The first electron miniband of a CdTe/CdMgTe superlattice with six layers in 15.2 nm

At zero in-plane momentum, an electron's envelope u(z) has H = −(d/dz) p (d/dz) + V, with p = (38.1/m) meV nm² for a relative mass m. These model layers repeat without end:

layer | material | d (nm) | V (meV) | m
1 | Cd0.7Mg0.3Te | 1.5 | 360 | 0.12
2 | CdTe | 4 | 0 | 0.1
3 | Cd0.7Mg0.3Te | 1.2 | 360 | 0.12
4 | CdTe | 3.5 | 0 | 0.1
5 | Cd0.7Mg0.3Te | 1.5 | 360 | 0.12
6 | CdTe | 3.5 | 0 | 0.1

Enclose miniband 1 for all Bloch vectors, in meV.

All bounds are rounded outwards (lower ones down, upper ones up). Widths, gaps and percentages come from the printed bounds.

A free (Neumann) cut lets u jump, so it can only lower the levels. A hard (Dirichlet) one forces u = 0, and can only raise them. Neither leaves any dependence on the Bloch vector. Cutting all six interfaces leaves boxes with levels V + p(jπ/d)², from j = 0 if free and j = 1 if hard. Here p ≈ 317.50, 381.00, 317.50, 381.00, 317.50, 381.00 and pπ²/d² ≈ 1392.7, 235.02, 2176.1, 306.96, 1392.7, 306.96. Rounded outwards, the free levels start 0, 0 and the hard ones 236, 307.

Cutting through the middles of layers 1, 3 and 5 leaves three wells.

between layers | lowest free levels ≥ | lowest hard levels ≤
1 and 3 | 65.7, 282.6 | 130.1, 523.2
3 and 5 | 75.7 | 158.2
5 and 1 | 80.1 | 151.2

Sorted, these put miniband 1 in [65.7, 130.1] and miniband 2 above 75.7, which doesn't separate them.

Each level is certified by a count. A layer's solution with end values u and w gives ⟨H − E⟩ = a(u² + w²) − 2buw, where q = √(|E − V|/p), a = pq cot qd and b = pq/sin qd (hyperbolic if E < V). Adding these forms gives an exact Schur complement, a cyclic matrix in which neighbouring interfaces couple by −b (the last by +b if u is antiperiodic). So the levels below E number Σ ⌊qd/π⌋, over layers with E > V, plus that matrix's negative pivots (Wittrick–Williams).

By Floquet theory the bottom of miniband 1 is the first periodic level. At E = 72.4, with p and q unrounded in the later columns:

layer | E − V | q | qd | a | b
1 | −287.6 | 0.9517 | 1.428 | 339.079 | 153.824
2 | 72.4 | 0.4359 | 1.744 | −29.003 | 168.599
3 | −287.6 | 0.9517 | 1.142 | 370.719 | 214.755
4 | 72.4 | 0.4359 | 1.526 | 7.492 | 166.254
5 | −287.6 | 0.9517 | 1.428 | 339.079 | 153.824
6 | 72.4 | 0.4359 | 1.526 | 7.492 | 166.254

From the interface before layer 1, the diagonal is 346.571, 310.076, 341.716, 378.211, 346.571, 346.571 and the corner entry −166.254. These rounded entries have pivots 347, 242, 224, 172, 186, 0.81, of the same signs as the exact ones, so the count is 0 + 0 = 0 and the bottom is above 72.4.

The top of miniband 1 is the first antiperiodic level. At E = 79.8:

layer | E − V | q | qd | a | b
1 | −280.2 | 0.9394 | 1.409 | 336.148 | 155.022
2 | 79.8 | 0.4577 | 1.831 | −46.353 | 180.423
3 | −280.2 | 0.9394 | 1.127 | 368.188 | 215.867
4 | 79.8 | 0.4577 | 1.602 | −5.407 | 174.451
5 | −280.2 | 0.9394 | 1.409 | 336.148 | 155.022
6 | 79.8 | 0.4577 | 1.602 | −5.407 | 174.451

From the interface before layer 1, the diagonal is 330.741, 289.795, 321.835, 362.781, 330.741, 330.741 and the corner entry 174.451. These rounded entries have pivots 331, 217, 172, 91.7, −1.0, 152, of the same signs as the exact ones, so the count is 0 + 1 = 1 and the top is below 79.8.

Bisecting on the same count gives the levels for each choice of cut:

cut at | bottom ≥ | top ≤ | excess over the last row's width | time
every interface | 0 | 236 | 3107% | –
every barrier | 65.7 | 130.1 | 775% | 0.2 s
middle of layer 1 only | 70.9 | 84.6 | 86% | 87 ms on average
middle of layer 2 only | 71.5 | 91.9 | 177% | –
middle of layer 3 only | 70.8 | 90.5 | 168% | –
middle of layer 4 only | 71.0 | 84.0 | 77% | –
middle of layer 5 only | 72.29 | 80.16 | 6.9% | –
middle of layer 6 only | 72.28 | 80.28 | 8.7% | –
no cut | 72.42 | 79.78 | – | 60 ms

The free cut in layer 3 loses about 1.6 at the bottom. Adding γu² just after it and subtracting γu² just before it changes nothing in the uncut crystal, but makes the bound 71.97 at γ = −18, 72.42 at γ = −36 and 69.96 at γ = −72 meV nm. These γ are chosen from the uncut crystal's edge state, as about half, once and twice its p(du/dz)/u ≈ −36.1 there.

With no cut, the bottom is also at most 72.43 and the top at least 79.77, so the width lies in [7.34, 7.36]. Miniband 2 starts in [92.48, 92.49], so the gap above lies in [12.70, 12.72].